Ground-state bootstrap of coupled anharmonic modes

On the whole of ℝ², with ħ = 1, H = 0.5p_x² + 0.125p_y² + V and
  V = −0.5x² + x⁴ + 0.5y² + 0.25y⁴ + 2x²y + 0.25xy.
Bound the ground energy E₀ on both sides.

Bounds, including derived ones, are rounded outwards (lower ones down, upper ones up). Widths, growth factors and percentages come from the printed numbers, and keep two significant digits.

The partial derivatives of V are
  V_x = 4x³ + 4xy − x + 0.25y
  V_y = y³ + 2x² + 0.25x + y
Stationarity, ⟨[H, O]⟩ = 0, gives
  O = xp_x: ⟨p_x²⟩ = 4⟨x⁴⟩ + 4⟨x²y⟩ − ⟨x²⟩ + 0.25⟨xy⟩
  O = yp_y: ⟨p_y²⟩ = 4⟨y⁴⟩ + 8⟨x²y⟩ + ⟨xy⟩ + 4⟨y²⟩
  O = p_x: 4⟨x³⟩ + 4⟨xy⟩ − ⟨x⟩ + 0.25⟨y⟩ = 0
  O = p_y: ⟨y³⟩ + 2⟨x²⟩ + 0.25⟨x⟩ + ⟨y⟩ = 0
So E₀ = ⟨ε⟩, with ε = 3x⁴ + 0.75y⁴ + 5x²y − x² + 0.5xy + y².

Every state has ⟨O†O⟩ ≥ 0, and the ground state also has ⟨O†[H, O]⟩ ≥ 0, as O cannot lower its energy. For O = ∂_x + W, with a polynomial W, these are ⟨P⟩ ≥ 0 and ⟨N⟩ ≥ 0, where
  P = xV_x + W² − W_x, N = ½V_xx − 2WV_x + 0.5W_x² + 0.125W_y², and likewise in the other variables, with their own ⟨p²⟩ from above as the first term of P.

From below:
  O = ∂_x + 0.1 + 0.4x + 0.5y + 0.3x² + 0.1xy + 0.1y²: P₁ = 4.09x⁴ + 0.06x³y + 0.07x²y² + 0.02xy³ + 0.01y⁴ + 0.24x³ + 4.38x²y + 0.18xy² + 0.1y³ − 0.78x² + 0.67xy + 0.27y² − 0.52x − 0.39
  O = ∂_y + 1 + 0.1x + 1.9y + 1.8x² − y²: P₂ = 3.24x⁴ − 3.6x²y² + 5y⁴ + 0.36x³ + 14.84x²y − 0.2xy² − 3.8y³ + 3.61x² + 1.38xy + 5.61y² + 0.2x + 5.8y − 0.9
  ε − 0.5P₁ − 0.125P₂ = 0.55x⁴ − 0.03x³y + 0.415x²y² − 0.01xy³ + 0.12y⁴ − 0.165x³ + 0.955x²y − 0.065xy² + 0.425y³ − 1.06125x² − 0.0075xy + 0.16375y² + 0.235x − 0.725y + 0.3075
This equals −0.34 + vᵀGv, where the positive pivots of G's Gaussian elimination show that it is a sum of squares:
  v = (y², xy, x², y, x, 1), G = [0.12, −0.005, 0.17, 0.2125, −0.031, −0.16; −0.005, 0.075, −0.015, −0.0015, 0.057, 0.044; 0.17, −0.015, 0.55, 0.4205, −0.0825, −0.56; 0.2125, −0.0015, 0.4205, 0.48375, −0.04775, −0.3625; −0.031, 0.057, −0.0825, −0.04775, 0.05875, 0.1175; −0.16, 0.044, −0.56, −0.3625, 0.1175, 0.6475], pivots ≈ 0.12, 0.075, 0.31, 0.060, 0.0023, 0.026
Hence E₀ ≥ −0.34.

From above:
  O = ∂_x + 3.1x + 0.2y: N₃ = −24.8x⁴ − 1.6x³y − 24.8x²y − 1.6xy² + 12.2x² − 1.15xy − 0.1y² + 2y + 4.31
  O = ∂_y + 0.2x + 4.2y: N₄ = −0.4xy³ − 8.4y⁴ − 0.8x³ − 16.8x²y − 0.1x² − 2.5xy − 6.9y² + 2.725
  −ε − 0.13N₃ − 0.12N₄ + 0.21V_y = 0.224x⁴ + 0.208x³y + 0.048xy³ + 0.258y⁴ + 0.096x³ + 0.24x²y + 0.208xy² + 0.21y³ − 0.154x² − 0.0505xy − 0.159y² + 0.0525x − 0.05y − 0.8873
This equals −1.3 + vᵀGv:
  v = (y², xy, x², y, x, 1), G = [0.258, 0.024, −0.07, 0.105, 0.013, −0.16; 0.024, 0.14, 0.104, 0.091, 0.093, −0.079; −0.07, 0.104, 0.224, 0.027, 0.048, −0.14; 0.105, 0.091, 0.027, 0.161, 0.05375, −0.025; 0.013, 0.093, 0.048, 0.05375, 0.126, 0.02625; −0.16, −0.079, −0.14, −0.025, 0.02625, 0.4127], pivots ≈ 0.26, 0.14, 0.12, 0.070, 0.059, 0.010
Hence E₀ ≤ 1.3.

Give weight 1 to x and y and weight 2 to each momentum. Both conditions, for all O up to a total weight, and stationarity, for products of two such O, form a semidefinite program in the moments. Its least and greatest ⟨H⟩ bound E₀, and its duals are checked exactly. The width between the bounds is relative to the zero-point energy, E₀ − min V ≈ 1.77.

constraints | free moments | lower | upper | width | seconds
⟨V⟩ with position moments only | 14 | −1.2526 | none | — | 0.01
weight 2, without ⟨O†[H, O]⟩ ≥ 0 | 11 | −0.25 | none | — | 0.02
weight 2 (8 operators) | 17 | −0.25 | 0.94 | 0.67 | 0.03
weight 3 (16 operators) | 35 | 0.499 | 0.68 | 0.10 | 0.1
weight 4 (30 operators) | 52 | 0.52049 | 0.5280 | 0.0042 | 0.5
weight 5 (50 operators) | 85 | 0.5207838 | 0.520818 | 1.9×10⁻⁵ | 2
weight 6 (80 operators) | 115 | 0.52078667 | 0.52078677 | 5.6×10⁻⁸ | 11

Trial states give E₀ ≤ 0.610 (Hartree product) and E₀ ≤ 0.52078669 (44 oscillator states a variable). The bootstrap's upper bound passes the first at weight 4.

With constraints left out at weight 4, each bound's distance from the opposite end of the best interval, [0.52078667, 0.52078669], grows by the factor in brackets:

restriction | lower | upper
momenta appear in no product | 0.471 (×170) | 0.92 (×55)
no O above weight 2 mixes variables | 0.5173 (×12) | 0.65 (×18)
⟨O†O⟩ only without momenta | 0.14 (×1300) | 0.609 (×12)
⟨O†[H, O]⟩ ≥ 0 only to weight 3, stationarity kept | 0.504 (×57) | 0.67 (×21)
no O of weight 4 acts on y | 0.5189 (×6.4) | 0.583 (×8.6)

The same constraints bound other means. The further columns are uncertified.

mean of | certified at weight 4 | a loose optimum at weight 2, without ⟨O†[H, O]⟩ ≥ 0 | Hartree product state
x | [0.290, 0.312] | 0.065 | 0.15
y | [−0.661, −0.647] | −1.08 | −0.58
x² | [0.624, 0.640] | 1.37 | 0.50
y² | [0.635, 0.652] | 1.30 | 0.50
xy | [−0.304, −0.283] | −0.19 | −0.084
x⁴ | [0.869, 0.901] | 1.90 | 0.58
p_x² | [0.731, 0.754] | 0.20 | 0.63

The covariance of x and y is in [−0.117, −0.076], so they are anticorrelated. The variance of y is at least 0.198, so the dipole sum rule makes its polarizability at least 16 × 0.198² ≥ 0.627. A Gaussian with variances 0.38 and 0.17, centred at (0.07, −0.45), gives E₀ ≤ 0.681, above the best upper bound by 9.1% of the zero-point energy.